Lowest level of a polyomino of 15 squares with repulsive and attractive walls

· · A B · ·
C D E F G ·
H I J K L M
· N O · · ·

In the union of these 15 unit squares, a particle has the energy ∫|∇ψ|² + ∮αψ², so that ∂ψ/∂n + αψ = 0 on the boundary. Here α = −1.5 along the right of G and the top of G; and α = 1 on every other wall. Bound the lowest eigenvalue λ, in the continuum, and decide its sign. Where is the coarse lower bound's slack?

Bounds are rounded outwards (lower ones down, upper ones up). Gaps come from the printed numbers.

A constant ψ gives λ ≤ (1×18 − 1.5×2)/15 = 1. Along a straight run of squares, the energy per unit probability is at least the lowest level of an interval with the same length and end coefficients.

direction | runs | length | α at the ends | level ≥
along x | AB, NO | 2 | 1, 1 | 0.74
along x | CDEFG | 5 | −1.5, 1 | −2.26
along x | HIJKLM | 6 | 1, 1 | 0.15
along y | AEJO | 4 | 1, 1 | 0.28
along y | BFK, DIN | 3 | 1, 1 | 0.43
along y | CH | 2 | 1, 1 | 0.74
along y | GL | 2 | −1.5, 1 | −2.26
along y | M | 1 | 1, 1 | 1.70

No square's two runs are cheaper than G's, so slicing gives λ ≥ −4.52.

From above, try a piecewise bilinear ψ with these corner values:

 ·  ·  0  0  0  ·  ·
 0  0  0  0  1 14  ·
 0  0  0  0  1  1  0
 0  0  0  0  0  0  0
 ·  0  0  0  ·  ·  ·

Summed over A to O, ∫|∇ψ|² = (0 + 4 + 0 + 0 + 0 + 6 + 676 + 0 + 0 + 0 + 4 + 6 + 4 + 0 + 0)/6 = 350/3 and ∫ψ² = (0 + 4 + 0 + 0 + 0 + 12 + 946 + 0 + 0 + 0 + 4 + 12 + 4 + 0 + 0)/36 = 491/18. The integral of ψ² is 422/3 where α = −1.5 and 2/3 where α = 1. So λ ≤ −1686/491 ≤ −3.433.

Hersch's method gives each shared edge its own number p, and adds p∫ψ² over that edge to the energy on one side and −p∫ψ² on the other, which changes nothing in total. Each square then separates into intervals with these Robin coefficients at their ends (α at walls), and λ is at least the lowest square's level. The table gives each interval's two coefficients and its ground state, with rounded constants and coordinates measured within the square, and adds up the exact levels, each rounded down.

square | x ends: ground state | y ends: ground state | level ≥
A | (1, −2.2): cosh(2.22x + 0.49) | (0.1, 1): cos(0.929y − 0.11) | −4.93 + 0.86 = −4.07
B | (2.2, 1): cos(1.54x − 0.96) | (−2.5, 1): cosh(2.51(1−y) + 0.42) | 2.36 − 6.33 = −3.97
C | (1, −2.2): cosh(2.22x + 0.49) | (0, 1): cos(0.860y) | −4.93 + 0.74 = −4.19
D | (2.2, −2.3): cosh(2.30x + 1.9) | (0.5, 1): cos(1.14y − 0.41) | −5.30 + 1.29 = −4.01
E | (2.3, −2): sinh(1.99x + 1.3) | (−0.1, −0.1): cosh(0.451y − 0.23) | −3.98 − 0.21 = −4.19
F | (2, −2.6): cosh(2.60x + 1.0) | (1.5, 2.5): cos(1.70y − 0.72) | −6.78 + 2.88 = −3.90
G | (2.6, −1.5): sinh(1.45x + 0.63) | (2.6, −1.5): sinh(1.45y + 0.63) | −2.12 − 2.12 = −4.24
H | (1, −2.2): cosh(2.22x + 0.49) | (1, 0): cos(0.860(1−y)) | −4.93 + 0.74 = −4.19
I | (2.2, −1.9): sinh(1.89x + 1.3) | (0.3, −0.5): cosh(0.612y + 0.54) | −3.59 − 0.38 = −3.97
J | (1.9, −2.3): cosh(2.30x + 1.2) | (2.5, 0.1): sin(1.20y + 0.45) | −5.32 + 1.45 = −3.87
K | (2.3, −1.4): sinh(1.35x + 0.67) | (1, −1.5): cosh(1.53y + 0.78) | −1.83 − 2.35 = −4.18
L | (1.4, 2.4): cos(1.66x − 0.70) | (1, −2.6): cosh(2.61y + 0.40) | 2.76 − 6.83 = −4.07
M | (−2.4, 1): cosh(2.42(1−x) + 0.44) | (1, 1): cos(1.31y − 0.65) | −5.84 + 1.70 = −4.14
N | (1, −2.1): cosh(2.12x + 0.51) | (1, −0.3): sin(0.568y + 0.52) | −4.51 + 0.32 = −4.19
O | (2.1, 1): cos(1.52x − 0.94) | (1, −2.5): cosh(2.51y + 0.42) | 2.32 − 6.33 = −4.01

Hence λ ≥ −4.24, set by G. Subdividing tightens this. Each row below uses the optimal p on its grid for the lower bound, and Rayleigh–Ritz with piecewise biquadratic functions for the upper one. The best trial state's kinetic energy is 5.47. Graded parts grow as 1:3:5:… from both ends.

parts per side | numbers p | functions | lower | upper | gap/kinetic energy | time
1 | 20 | 81 | −4.23 | −3.99 | 4.4% | 7 ms
2 equal | 100 | 281 | −4.17 | −4.06 | 2.0% | 10 ms
4 graded | 440 | 1041 | −4.116 | −4.088 | 0.51% | 30 ms
8 graded | 1840 | 4001 | −4.1004 | −4.0931 | 0.13% | 0.1 s
16 graded | 7520 | 15681 | −4.0957 | −4.0938 | 0.035% | 0.6 s

The attraction pulls λ below zero, which the bilinear trial state is the first to prove.

With undivided squares, the best p makes all 15 levels equal, and their Lagrange multipliers act as probabilities. On the best trial state the 15 inequalities have a total slack of −4.0938 − (−4.23) ≈ 0.14. The shares, uncertified, are:

square | multiplier | trial probability | slack
G | 95.9% | 96.7% | 39.7%
L | 1.7% | 1.4% | 17.7%
F | 1.7% | 1.3% | 18.0%
M | 0.2% | 0.2% | 12.7%
B | 0.1% | 0.2% | 11.7%
the other ten together | 0.4% | 0.2% | 0.2%